The Neumann gap of a polyomino of 20 squares

· · · A · · ·
· B C D E F ·
G H I J K L M
N O · P Q R ·
S · · · · T ·

With ∂ψ/∂n = 0 on the boundary of these 20 unit squares, the continuum −∇² has λ₁ = 0. Bound λ₂. Where does the comparison with a graph lose?

Bounds are rounded outwards (lower ones down, upper ones up). Widths come from the printed bounds.

Let m be the mean of ψ on a square. Over adjacent pairs, Σ(m − m′)² ≤ ∫|∇ψ|², and the variance within the squares is at most ∫|∇ψ|²/π². Adding the variances between and within them gives 1/λ₂ ≤ 1/a + 1/π², where a is the gap of the squares' graph Laplacian.

Dropping BH, CI, EK, FL, NO, PQ and QR leaves a tree. Join every pair of squares by its path. By Cauchy–Schwarz, 20/a is at most the largest total length of the paths through one link.

link | smaller side | sizes | each side's summed distances to it | total length
IJ | GHINOS | 6, 14 | 12, 29 | 6×14 + 14×12 + 6×29 = 426
JK | KLMQRT | 6, 14 | 9, 32 | 6×14 + 14×9 + 6×32 = 402
HI | GHNOS | 5, 15 | 7, 43 | 5×15 + 15×7 + 5×43 = 395
DJ | ABCDEF | 6, 14 | 7, 34 | 6×14 + 14×7 + 6×34 = 386
KL | LMRT | 4, 16 | 4, 47 | 4×16 + 16×4 + 4×47 = 316
GH | GNS | 3, 17 | 3, 59 | 3×17 + 17×3 + 3×59 = 279
GN | NS | 2, 18 | 1, 76 | 2×18 + 18×1 + 2×76 = 206
LR | RT | 2, 18 | 1, 64 | 2×18 + 18×1 + 2×64 = 182
CD | BC | 2, 18 | 1, 52 | 2×18 + 18×1 + 2×52 = 158
DE | EF | 2, 18 | 1, 52 | 2×18 + 18×1 + 2×52 = 158
NS | S | 1, 19 | 0, 94 | 19 + 94 = 113
RT | T | 1, 19 | 0, 82 | 19 + 82 = 101
BC | B | 1, 19 | 0, 70 | 19 + 70 = 89
EF | F | 1, 19 | 0, 70 | 19 + 70 = 89
LM | M | 1, 19 | 0, 66 | 19 + 66 = 85
HO | O | 1, 19 | 0, 64 | 19 + 64 = 83
AD | A | 1, 19 | 0, 54 | 19 + 54 = 73
KQ | Q | 1, 19 | 0, 54 | 19 + 54 = 73
JP | P | 1, 19 | 0, 46 | 19 + 46 = 65

So a ≥ 10/213 and λ₂ ≥ 0.0467. The full Laplacian has the diagonal (1, 2, 3, 4, 3, 2, 2, 4, 3, 4, 4, 4, 1, 3, 2, 2, 3, 3, 1, 1). With 0.133 taken off it, the pivots are 0.867, 1.87, 2.33, 2.28, 2.43, 1.46, 1.87, 2.64, 1.72, 2.35, 2.58, 2.42, 0.453, 2.14, 0.359, 0.736, −1.87, 6.00, 0.268, 0.0036. Only Q's is negative, so a > 0.133 and λ₂ ≥ 0.131. From above, try a bilinear ψ with these corner values:

  ·   ·   ·  −3  −2   ·   ·   ·
  ·  10   8   0  −5 −10 −12   ·
 19  14   8   1  −6 −11 −14 −15
 20  18  13  −2  −8 −12 −14 −15
 23  21  19  −7  −9 −14 −15   ·
 24  24   ·   ·   · −16 −16   ·

Summed from A to T, ∫|∇ψ|² = (60 + 136 + 340 + 220 + 156 + 52 + 120 + 304 + 796 + 292 + 136 + 40 + 6 + 78 + 204 + 166 + 136 + 28 + 34 + 16)/6 = 1660/3, ∫ψ² = (246 + 3664 + 820 + 334 + 2382 + 4996 + 11400 + 6472 + 1282 + 652 + 3148 + 5872 + 7572 + 15168 + 11442 + 1600 + 4228 + 6820 + 19060 + 8380)/36 = 57769/18 and ∫ψ = 1/4. Without its mean, ψ gives λ₂ ≤ 0.173. On triangles of diameter h, Crouzeix–Raviart elements with Liu's correction, and conforming linear ones, give these lower and upper bounds:

h | edges | lower | upper | width/upper | time
1 | 134 | 0.142 | 0.174 | 18% | 8 ms
1/2 | 508 | 0.150 | 0.163 | 8.0% | 20 ms
1/4 | 1976 | 0.1539 | 0.1587 | 3.0% | 30 ms
1/8 | 7792 | 0.1553 | 0.1572 | 1.2% | 0.3 s (also bounding λ₃ to λ₆)

Test each step on an accurate normalized trial state, of energy 0.1562 (uncertified). Its Σ(m − m′)² is 0.133, which is 85% of that energy. Its means carry 98.8% of the norm, and their Rayleigh quotient on the graph is 0.135, against a ≈ 0.133. The largest jumps in m are 0.15 at IJ, 0.15 at HI, 0.12 at CD and 0.10 at BC.